Closed walks for free fermions on a graph of ten sites and 15 bonds

Each site has one fermion mode, and the number of particles is free. Enclose the lowest eigenvalue E₀ of
  (a) H = (−c₁†c₂ − c₁†c₃ − c₂†c₄ − c₃†c₄ − c₃†c₅ − c₃†c₆ − c₄†c₅ − c₄†c₆ − c₄†c₇ − c₄†c₈ − c₅†c₆ − c₅†c₉ − c₆†c₁₀ − c₇†c₉ − c₈†c₁₀ + h.c.) + c₁†c₁ + c₂†c₂ + 2c₃†c₃ + 2c₅†c₅ + 2c₆†c₆ + c₇†c₇ + c₈†c₈ + c₉†c₉ + c₁₀†c₁₀
  (b) H = (−c₁†c₂ + c₁†c₃ + c₂†c₄ − c₃†c₄ − c₃†c₅ − c₃†c₆ − c₄†c₅ − c₄†c₆ + c₄†c₇ + c₄†c₈ − c₅†c₆ + c₅†c₉ + c₆†c₁₀ − c₇†c₉ − c₈†c₁₀ + h.c.) + c₁†c₁ + c₂†c₂ + c₃†c₃ − c₄†c₄ + c₅†c₅ + c₆†c₆ + c₇†c₇ + c₈†c₈ + c₉†c₉ + c₁₀†c₁₀
  (c) H = (−3c₁†c₂ − 2c₁†c₃ − 2c₂†c₄ − c₃†c₄ − 2c₃†c₅ − 2c₃†c₆ − c₄†c₅ − c₄†c₆ − 2c₄†c₇ − 2c₄†c₈ − 2c₅†c₆ − 2c₅†c₉ − 2c₆†c₁₀ − 3c₇†c₉ − 3c₈†c₁₀ + h.c.) − c₁†c₁ − c₂†c₂ − c₃†c₃ − c₄†c₄ − c₅†c₅ − c₆†c₆ − c₇†c₇ − c₈†c₈ − c₉†c₉ − c₁₀†c₁₀

Bounds, including intermediate ones, are rounded outwards (lower ones down, upper ones up). Percentages come from the rounded numbers as printed.

(a) Let T be the one-particle matrix. Filling its negative levels gives E₀ = (tr T − S)/2, with S = tr |T|. S is bounded through the traces of powers of T, which are sums over closed walks. Here tr T = 12. Applied to each site's unit vector, T, T² and T³ give
  site 1 (and 9, 10, in another order): (1, −1, −1, 0, 0, 0, 0, 0, 0, 0), (3, −2, −3, 2, 1, 1, 0, 0, 0, 0), (8, −7, −13, 3, 2, 2, −2, −2, −1, −1)
  site 2 (and 7, 8): (−1, 1, 0, −1, 0, 0, 0, 0, 0, 0), (−2, 3, 2, −1, 1, 1, 1, 1, 0, 0), (−7, 6, 5, −9, 0, 0, 2, 2, −2, −2)
  site 3 (and 5, 6): (−1, 0, 2, −1, −1, −1, 0, 0, 0, 0), (−3, 2, 8, 0, −2, −2, 1, 1, 1, 1), (−13, 5, 23, −8, −11, −11, 0, 0, 2, 2)
  site 4: (0, −1, −1, 0, −1, −1, −1, −1, 0, 0), (2, −1, 0, 6, 0, 0, −1, −1, 2, 2), (3, −9, −8, 3, −8, −8, −9, −9, 3, 3)
Their squared norms add up to tr T² = 3·3 + 3·3 + 3·8 + 6 = 48, tr T⁴ = 3·28 + 3·22 + 3·89 + 51 = 468 and tr T⁶ = 3·309 + 3·207 + 3·1037 + 471 = 5130. By Hölder's inequality, √((tr T²)³/tr T⁴) ≤ S ≤ √(n tr T²) for n sites. That is √(48³/468) ≤ S ≤ √(10·48), or 15.3723 ≤ S ≤ 21.9090.

By the rows' sums of absolute values, every level has a size x between 0 and 6. Sum over the levels a polynomial that is nonnegative there, and whose only odd power is x:
  (x − 2)²(6 − x)(x + 10) = −x⁴ + 72x² − 256x + 240, so S ≤ (−468 + 72·48 + 240·10)/256 = 1347/64 ≤ 21.0469
  (x² − 5x + 5)²(x² + 10x + 30) = x⁶ − 35x⁴ + 575x² − 1250x + 750, so S ≤ (5130 − 35·468 + 575·48 + 750·10)/1250 = 19.08
  x(x − 3)²(6 − x)(2x² + 24x + 81) = −2x⁶ + 117x⁴ − 2349x² + 4374x, so S ≥ (2·5130 − 117·468 + 2349·48)/4374 = 1264/81 ≥ 15.6049
Finally, E₀ = (12 − S)/2.

Hence −3.54 ≤ E₀ ≤ −1.8024, a gap of 22% of the upper bound's depth below the spectrum's mean (at 6). Numerically (uncertified) E₀ ≈ −2.8658, so the upper bound has 61% of the slack.

(b) Here tr T = 8. Applied to each site's unit vector, T, T² and T³ give
  site 1 (and 9, 10): (1, −1, 1, 0, 0, 0, 0, 0, 0, 0), (3, −2, 2, −2, −1, −1, 0, 0, 0, 0), (7, −7, 9, 0, 0, 0, −2, −2, −1, −1)
  site 2 (and 7, 8): (−1, 1, 0, 1, 0, 0, 0, 0, 0, 0), (−2, 3, −2, 0, −1, −1, 1, 1, 0, 0), (−7, 5, −2, 9, 2, 2, 1, 1, −2, −2)
  site 3 (and 5, 6): (1, 0, 1, −1, −1, −1, 0, 0, 0, 0), (2, −2, 5, 2, 0, 0, −1, −1, −1, −1), (9, −2, 5, −11, −8, −8, 2, 2, 0, 0)
  site 4: (0, 1, −1, −1, −1, −1, 1, 1, 0, 0), (−2, 0, 2, 7, 2, 2, 0, 0, −2, −2), (0, 9, −11, −13, −11, −11, 9, 9, 0, 0)
So tr T² = 3·3 + 3·3 + 3·5 + 7 = 40, tr T⁴ = 3·23 + 3·21 + 3·41 + 73 = 328 and tr T⁶ = 3·189 + 3·177 + 3·367 + 775 = 2974. By Hölder's inequality, √(40³/328) ≤ S ≤ √(10·40), or 13.9686 ≤ S ≤ 20.

Now x ≤ 7:
  (x − 2)²(7 − x)(x + 11) = −x⁴ + 89x² − 324x + 308, so S ≤ (−328 + 89·40 + 308·10)/324 = 526/27 ≤ 19.4815
  (x² − 4x + 3)²(x² + 8x + 19) = x⁶ − 23x⁴ + 235x² − 384x + 171, so S ≤ (2974 − 23·328 + 235·40 + 171·10)/384 = 545/32 ≤ 17.0313
  x(x − 3)²(7 − x)(13x² + 169x + 600) = −13x⁶ + 934x⁴ − 19953x² + 37800x, so S ≥ (13·2974 − 934·328 + 19953·40)/37800 ≥ 14.0325
Finally, E₀ = (8 − S)/2.

Hence −4.5157 ≤ E₀ ≤ −3.0162, a gap of 21% of the upper bound's depth below the spectrum's mean (at 4). Numerically E₀ ≈ −4.0014, so the upper bound has 66% of the slack.

(c) Here tr T = −10. Applied to each site's unit vector, T, T² and T³ give
  site 1 (and 9, 10): (−1, −3, −2, 0, 0, 0, 0, 0, 0, 0), (14, 6, 4, 8, 4, 4, 0, 0, 0, 0), (−40, −64, −56, −32, −28, −28, −16, −16, −8, −8)
  site 2 (and 7, 8): (−3, −1, 0, −2, 0, 0, 0, 0, 0, 0), (6, 14, 8, 4, 2, 2, 4, 4, 0, 0), (−64, −40, −32, −60, −26, −26, −12, −12, −16, −16)
  site 3 (and 5, 6): (−2, 0, −1, −1, −2, −2, 0, 0, 0, 0), (4, 8, 14, 6, 9, 9, 2, 2, 4, 4), (−56, −32, −64, −62, −69, −69, −26, −26, −28, −28)
  site 4: (0, −2, −1, −1, −1, −1, −2, −2, 0, 0), (8, 4, 6, 16, 6, 6, 4, 4, 8, 8), (−32, −60, −62, −58, −62, −62, −60, −60, −32, −32)
So tr T² = 3·14 + 3·14 + 3·14 + 16 = 142, tr T⁴ = 3·344 + 3·352 + 3·514 + 604 = 4234 and tr T⁶ = 3·12064 + 3·12472 + 3·24542 + 28768 = 176002. By Hölder's inequality, √(142³/4234) ≤ S ≤ √(10·142), or 26.0050 ≤ S ≤ 37.6829.

Now x ≤ 10:
  (2x − 7)²(10 − x)(x + 17) = −4x⁴ + 827x² − 5103x + 8330, so S ≤ (−4·4234 + 827·142 + 8330·10)/5103 ≤ 36.0177
  (x² − 9x + 16)²(x² + 18x + 97) = x⁶ − 114x⁴ + 6033x² − 23328x + 24832, so S ≤ (176002 − 114·4234 + 6033·142 + 24832·10)/23328 ≤ 34.2221
  x(x − 5)²(10 − x)(2x² + 40x + 225) = −2x⁶ + 325x⁴ − 18125x² + 56250x, so S ≥ (2·176002 − 325·4234 + 18125·142)/56250 ≥ 27.5502
Finally, E₀ = (−10 − S)/2.

Hence −22.1111 ≤ E₀ ≤ −18.7751, a gap of 24% of the upper bound's depth below the spectrum's mean (at −5). Numerically E₀ ≈ −20.7688, so the upper bound has 60% of the slack.